Is there a gap in a weighted Motzkin chain?

Each site of an infinite chain has the states |0⟩, |u⟩, |d⟩, and H = Σhᵢ, where hᵢ acts on 2 consecutive sites as P₁ + P₂ + P₃ + P₄, with orthogonal projectors on
P₁: |0u⟩ − 4|u0⟩
P₂: 2|d0⟩ − |0d⟩
P₃: 2|00⟩ − 3|ud⟩
P₄: |du⟩
Bound Δ, the infimum of the positive spectrum over all finite defects and domain walls between zero-energy states.

All bounds are rounded outwards (lower ones down, upper ones up). The percentage width comes from the printed bounds, as does the percentage after “at least”, which is rounded down.

The moves conserve the count N(u) − N(d). Up to period 3, the repeating patterns on which no term acts are u and d.

Upper bounds. H maps a finite defect in such patterns only to other shapes and positions of it, and any positive level among these is at least Δ (z is the Bloch phase per step, tried at ±1). A search of hundreds of defects for low levels gave these examples:
- …uuu 0 uuu… only hops, in steps of 1. On it 17H = 17 − 4z − 4z⁻¹. At z = 1 this is 9/17.
- …ddd 0 ddd… only hops, in steps of 1. On it 5H = 5 − 2z − 2z⁻¹. At z = 1 this is 1/5.

On 3 sites, h₁+h₂ splits the strings on which it acts into connected classes:
000 0ud u0d ud0: [[680,−510,0,−510], [−510,830,−260,0], [0,−260,1261,−442], [−510,0,−442,1649]]/1105, characteristic polynomial 14365x⁴ − 57460x³ + 73585x² − 32250x + 1764, eigenvalues 0.0634, 0.982, 1.02, 1.94
00u 0u0 u00 uud udu: [[81,−52,0,0,−102], [−52,221,−52,0,0], [0,−52,276,−102,0], [0,0,−102,153,0], [−102,0,0,0,374]]/221, eigenvalues 0.156, 0.415, 1, 1.59, …
00d 0d0 udd d00 dud: [[33,−26,−30,0,0], [−26,65,0,−26,0], [−30,0,45,0,0], [0,−26,0,72,−30], [0,0,0,−30,110]]/65, characteristic polynomial (x − 1)(4225x⁴ − 16900x³ + 20449x² − 7098x + 36), eigenvalues 0.00515, 0.587, 1, 1.41, …
0uu u0u uu0: [[1,−4,0], [−4,17,−4], [0,−4,16]]/17, eigenvalues 0, 13/17, 21/17
0du d0u du0: [[102,−34,0], [−34,73,−20], [0,−20,165]]/85, characteristic polynomial (x − 2)(85x² − 170x + 69), eigenvalues (85 − 4√85)/85, (85 + 4√85)/85, 2
0dd d0d dd0: [[1,−2,0], [−2,5,−2], [0,−2,4]]/5, eigenvalues 0, 3/5, 7/5
duu (and 1 more with this spectrum): 1

A short certificate, checked exactly, is M = 0.1{h₁,h₂} + 0.4{h₂,h₃} + 0.5{h₃,h₄} + 0.4{h₁,h₃} + 0.6{h₂,h₄} + {h₁,h₄} + ΣᵢΣ_P aᵢ(P) Pᵢ ≥ 0, where h = ΣP:
projector | a₁, a₂, a₃, a₄ | 1 − Σa
P₁ | 0.05, 0.25, 0.4, 0.11 | 0.19
P₂ | 0.05, 0.2, 0.35, 0.21 | 0.19
P₃ | 0.15, 0.2, 0.23, 0.23 | 0.19
P₄ | 0.08, 0.2, 0.4, 0.13 | 0.19
The anticommutators have total weight 1 at each distance up to 3, as in H², and farther terms commute and have products ≥ 0. So the translates of M add up to at most H² − 0.19H, and Δ ≥ 0.19.

Lower bounds. Let εₘ be the least nonzero level of m consecutive terms with open ends. Terms more than 1 apart commute, so their products are ≥ 0, and ‖h‖ ≤ 1. Squaring the block and adding its translates, as Knabe did, then gives Δ ≥ (mεₘ − 1)/(m − 1), which no length below makes positive. More flexibly, a semidefinite program makes Σᵢⱼhᵢhⱼ/(m − |i − j|) − γΣhᵢ/m + Y⊗1 − 1⊗Y ≥ 0 on the block, where Y acts on the excited states of m − 1 terms, within each class of strings that they connect. Over all translates Y cancels and only distant products are missing, so H² ≥ γH and Δ ≥ γ.
m | largest matrix | εₘ ≥ | in the class of | unknowns in Y | γ | seconds
2 | 5 | 0.00514 | 00d | 4 | fails (≈ −0.86) | 0.03
3 | 12 | 0.00527 | 00dd | 54 | 0.199999 | 0.08
4 | 30 | 0.00524 | 00ddd | – | not run | 0.02
5 | 76 | 0.00523 | 00dddd | – | not run | 0.06
6 | 196 | 0.00523 | 00ddddd | – | not run | 0.3

What mattered at m = 3. Each version of that inequality is limited by a worst block state (uncertified), whose products at distance 0, 1, … add up to about the best γ, in units of its energy. With Y = 0 it has 47, 51, 2% of its energy on successive terms, whereas Y forces equal shares.
version | % of its energy in the leading parts of h | products by distance | γ
Y = 0 | P₃: 47, P₄: 34, P₂: 19 | 1.000, −1.495, 0.014 | none
no products beyond distance 1 | P₂: 60, P₄: 18, P₃: 14, P₁: 8 | 1.000, −0.830 | 0.170
full | P₂: 100 | 1.000, −0.800, ≈0 | 0.199999

So 0.199999 ≤ Δ ≤ 1/5, a width of under 0.001% of the upper bound. The level ε₆ ≤ 0.00524, with 46, 51, 3, <1, ≈0, ≈0% of its energy on successive terms, lies at least 97% below Δ: the ends put it inside the bulk gap.